A wire with seven sharp bends

A hard-walled strip of width 1 has mitred corners. Its centre line comes from infinity, turns 90° left at A, runs 3.5, turns 90° right at B, runs 2, turns 60° left at C, runs 1.5, turns 60° left at D, runs 3, turns 60° left at E, runs 2, turns 90° right at F, runs 2.5, turns 75° left at G, and goes on for ever. Bound the eigenvalues λₙ of −∇² below the continuum's edge π².

Bounds are rounded outwards (lower ones down, upper ones up). Gaps and binding energies come from the printed numbers.

Let the two leads start 1/4 beyond the first and last inner corners. Cut each lead off. A hard wall at the cut raises the levels. A Robin wall with the coefficient κ = √(t − ε), where t is that lead's threshold, can only lower any level that lies below the energy ε. With ε at the edge, finite elements (Lehmann–Goerisch from below, Ritz from above) bracket the count:

lead kept, in widths | Robin levels ≥ | hard levels ≤ | count | time
0 | 8.717, 8.965, 9.131, 9.421, 9.731, 10.27 | 9.102, 9.123, 9.697, 10.12 | 3 to 5 | 0.8 s
1/2 | 8.953, 9.039, 9.156, 9.510, 9.735, 10.26 | 9.088, 9.102, 9.522, 9.731, 10.07 | 4 to 5 | 0.8 s
3/2 | 9.043, 9.067, 9.213, 9.587, 9.741, 10.24 | 9.065, 9.080, 9.283, 9.682, 9.824, 10.31 | 5 | 0.8 s

Putting ε at each level gives the lower bounds below, and trial tails that decay at the rate κ give the upper ones. Binding is the edge minus the upper bound.

n | κ | lower | upper | binding/edge | gap/binding
1 | 0.902 | 9.05521 | 9.05558 | 8.25% | 0.045%
2 | 0.8918 | 9.07374 | 9.07397 | 8.06% | 0.029%
3 | 0.7914 | 9.24223 | 9.24289 | 6.35% | 0.11%
4 | 0.4864 | 9.63252 | 9.63282 | 2.40% | 0.13%
5 | 0.3373 | 9.75561 | 9.75571 | 1.15% | 0.088%

So exactly five levels lie below the edge. By the same method, a lone bend has its lowest level in [9.7195, 9.7199] at 60°, [9.5159, 9.5166] at 75° and [9.1690, 9.1702] at 90°. So by the upper bounds λ₁ binds 1.16 times as strongly as the sharpest bend alone. The table gives the trial probabilities (uncertified).

n | AB | BC | CD | DE | EF | FG | both ends
1 | 45.4% | 29.3% | 4.2% | 1.5% | 2.9% | 3.0% | 13.7%
2 | 3.7% | 1.9% | 0.1% | 4.0% | 39.4% | 44.3% | 6.6%
3 | 37.5% | 19.2% | 4.9% | 1.4% | 0.1% | 0.1% | 36.8%
4 | 2.4% | 1.7% | 6.8% | 21.3% | 9.8% | 20.0% | 38.0%
5 | 7.7% | 6.5% | 26.5% | 26.1% | 4.7% | 8.2% | 20.3%